The best shape of cluster for the Hubbard model on a chain with four-rings, pentagons and three sites per cell at n = 5/6

Spin-½ electrons move on an infinite one-dimensional lattice with sites A, B and C in each cell. Each cell's bonds, with the far end's cell offset in brackets, are of three types:
  α: A–B, B–C
  β: A–C(1)
  γ: B–A(1), C–B(1)
Coordination numbers are 3 for A and C, and 4 for B.

  H = −Σ_bonds t T_ij + Σ_sites U d_i,

with T_ij = Σ_σ (c†_iσ c_jσ + h.c.), n_i = n_i↑ + n_i↓ and d_i = n_i↑ n_i↓. Here t = 1 and U = 4. There are n = 5/6 electrons per site, or 5/2 per cell, and e is the ground-state energy per site.

Which of these clusters of six sites gives the highest lower bound on e? Sites are named by position, so B1 is site B of cell 1.
  (a) B0 C0 B1 A2 C3 B4
  (b) A0 B0 C0 C1 B2 A3
  (c) A0 A1 C1 B2 C2 B3
  (d) A0 C0 A1 B1 C1 A2
  (e) B0 C0 A1 B1 C2 B3
  (f) A0 C0 B1 C1 A2 B2
  (g) A0 B0 A1 B1 C1 A2
  (h) A0 B0 A1 B1 C1 B2
  (i) A0 B0 C0 A1 B1 C1

Bounds are rounded outwards (lower ones down, upper ones up). Gaps come from the printed numbers.

Averaging a ground state over the lattice's symmetries keeps its energy and gives equivalent terms equal means. The equivalent sites are A ~ C. So if a cluster operator h has the same total coefficient, for each type of term, as one cell of H − μ Σ n_i, then 3e − 2.5μ = ⟨h⟩, which is at least the lowest level λ of h over all sectors of particle number and Sᶻ. Each bound has its own best μ, and a cluster's means refer to a mixture of the lowest states of h with the right density. A cell has two α bonds, one β bond and two γ bonds, so with the sites numbered as listed, equal weights are:
cluster | bonds | shape | weight of a bond (α, β, γ) | of a site (A, B)
(a) | α 12, β 45, γ 23 34 56 | path | 2, 1, 2/3 | 2/3, 1/3
(b) | α 12 23, β 14, γ 45 56 | path | 1, 1, 1 | 1/2, 1/2
(c) | α 45, β 13 25, γ 34 56 | tree | 2, 1/2, 1 | 1/2, 1/2
(d) | α 34 45, β 15, γ 24 46 | tree | 1, 1, 1 | 2/5, 1
(e) | α 12 34, β 35, γ 13 24 56 | 4-ring, two dangling sites | 1, 1, 2/3 | 2/3, 1/3
(f) | α 34 56, β 14, γ 23 35 46 | 4-ring, two dangling sites | 1, 1, 2/3 | 1/2, 1/2
(g) | α 12 34 45, β 15, γ 23 46 | 5-ring, one dangling site | 2/3, 1, 1 | 1/2, 1/2
(h) | α 12 34 45, β 15, γ 23 56 | 5-ring, one dangling site | 2/3, 1, 1 | 2/3, 1/3
(i) | α 12 23 45 56, β 16, γ 24 35 | 4-ring, two 5-rings | 1/2, 1, 1 | 1/2, 1/2

Upper bounds come from trial states. Uncorrelated sites, filled at random so as to minimize just the on-site terms, have energy 0. A Hartree–Fock state in a quadrupled cell (local spins up to 0.33, a net spin of 0.04 per site, densities that differ by up to 0.23 on equivalent sites) gives e ≤ −0.8212. Matrix-product states of bond dimension 16, 40 and 100 give e ≤ −0.8351, −0.9023 and −0.9555. A gap is the distance from a lower bound to −0.9555, relative to the energy 0.9555 gained over the uncorrelated sites.

Each bound is at its best μ. N lists the particle numbers in one optimal mixture, with uncertified probabilities.
cluster | equal weights | optimized weights | gap | N | seconds
(a) | −1.8421 | −1.7212 | 80% | 4 (0.08), 5 (0.86), 6 (0.06) | 0.5
(b) | −1.6460 | −1.6069 | 68% | 5 | 0.5
(c) | −1.6367 | −1.4251 | 49% | 4 (0.087), 5 (0.826), 6 (0.087) | 0.8
(d) | −1.4124 | −1.3257 | 39% | 5 (0.91), 6 (0.09) | 0.5
(e) | −1.3932 | −1.2340 | 29% | 4 (0.24), 5 (0.70), 6 (0.06) | 0.7
(f) | −1.3970 | −1.2345 | 29% | 5 | 0.6
(g) | −1.4603 | −1.4305 | 50% | 5 | 0.4
(h) | −1.4385 | −1.3948 | 46% | 5 | 0.6
(i) | −1.3728 | −1.3431 | 41% | 5 | 0.3

Cluster (e) is best after optimization, while with equal weights (i) is best. More bonds do not settle it: (i) has 7, against 6 in (e). Reweighting helps (c) most, by 0.2116.

The weights of (a), at μ = 0.28, round to
  h = −2 T_12 − T_45 − 0.98 T_23 − 0.66 T_34 − 0.36 T_56 + 4.21 d_2 + 2.04 d_4 + 1.75 d_5 + 2.56 d_1 + 1.51 d_3 − 0.07 d_6 − 0.11 n_2 − 0.22 n_4 − 0.23 n_5 + 0.16 n_1 − 0.52 n_3 + 0.08 n_6.
With 0, 1, 2, … electrons the lowest levels are about 0.00, −2.33, −4.04, −5.16, −5.866, −5.864, −5.860, −5.47, −4.48, −2.31, 0.50, 4.65, 10.32. The proved minimum gives e ≥ [−5.8657 + 0.28 × 2.5]/3 = −1.7219. A separate certificate, not shown, has less rounded coefficients, and its own minimum over all particle numbers gives −1.7212.

For (e), at μ = 0.92, h is the sum over rows of the coefficient times the average of the operators.
operators | equal share | mean at equal shares (uncertified) | optimized coefficient, rounded
T_ij on α bonds, total −2:
  T_12 | 1/2 | 1.54 | −0.65
  T_34 | 1/2 | 1.25 | −1.35
T_ij on γ bonds, total −2:
  T_13 | 1/3 | 0.34 | −1.24
  T_24 | 1/3 | 0.52 | −0.69
  T_56 | 1/3 | 1.27 | −0.07
d_i on A and C, total 8:
  d_2 | 1/3 | 0.09 | 1.33
  d_3 | 1/3 | 0.10 | 5.49
  d_5 | 1/3 | 0.10 | 1.18
d_i on B, total 4:
  d_1 | 1/3 | 0.12 | 1.7
  d_4 | 1/3 | 0.08 | 2.27
  d_6 | 1/3 | 0.07 | 0.03
n_i on A and C, total −1.84:
  n_2 | 1/3 | 0.83 | −0.23
  n_3 | 1/3 | 0.81 | −1.55
  n_5 | 1/3 | 0.86 | −0.06
n_i on B, total −0.92:
  n_1 | 1/3 | 0.90 | −0.34
  n_4 | 1/3 | 0.77 | −0.56
  n_6 | 1/3 | 0.82 | −0.02
The terms that leave no choice add −T_35.
The levels are about 0.00, −3.23, −5.40, −5.86, −6.000, −6.003, −6.005, −5.95, −4.90, −3.68, −2.18, 1.30, 6.48. The proved minimum gives e ≥ [−6.0048 + 0.92 × 2.5]/3 ≥ −1.2350. A separate certificate with less rounded coefficients gives −1.2340. Equal weights let ⟨T_56⟩ exceed ⟨T_13⟩ by 0.93, and the optimum brings both to about 0.75.

The gap 0.2785 of (e) splits among the terms of H by the difference of their uncertified means:
term | coefficient per site | mean in the bound | in the best trial state | part of the gap
T_ij on α bonds | −2/3 | 1.0682 | 0.6521 | 0.2774
T_ij on β bonds | −1/3 | 1.1756 | 0.9073 | 0.0894
T_ij on γ bonds | −2/3 | 0.7517 | 0.8162 | −0.0430
d_i on A and C | 8/3 | 0.1072 | 0.0807 | −0.0707
d_i on B | 4/3 | 0.0639 | 0.0830 | 0.0255
These approximate parts add up to 0.2786.

Two shapes can share H, each adding its own λ. Pairing (e) with (i) gives −1.2132, with (h) −1.2326, with (g) −1.2329, with (d) −1.2332 and with (f) −1.2337, and pairing it with (a), (b) or (c) gains nothing at this precision.

Result: −1.2132 ≤ e ≤ −0.9555, a gap of 27%. The lower bound comes from pairing (e) with (i), by a separate certificate that is not shown. The best mean-field energy found, −0.8212, is too high by 0.1343 to 0.3920.

With U tripled, the optimized bounds become (a) −1.1812, (b) −1.1000, (c) −0.9904, (d) −0.9346, (e) −0.8464, (f) −0.8447, (g) −0.9761, (h) −0.9693 and (i) −0.9120, so now (f) is best.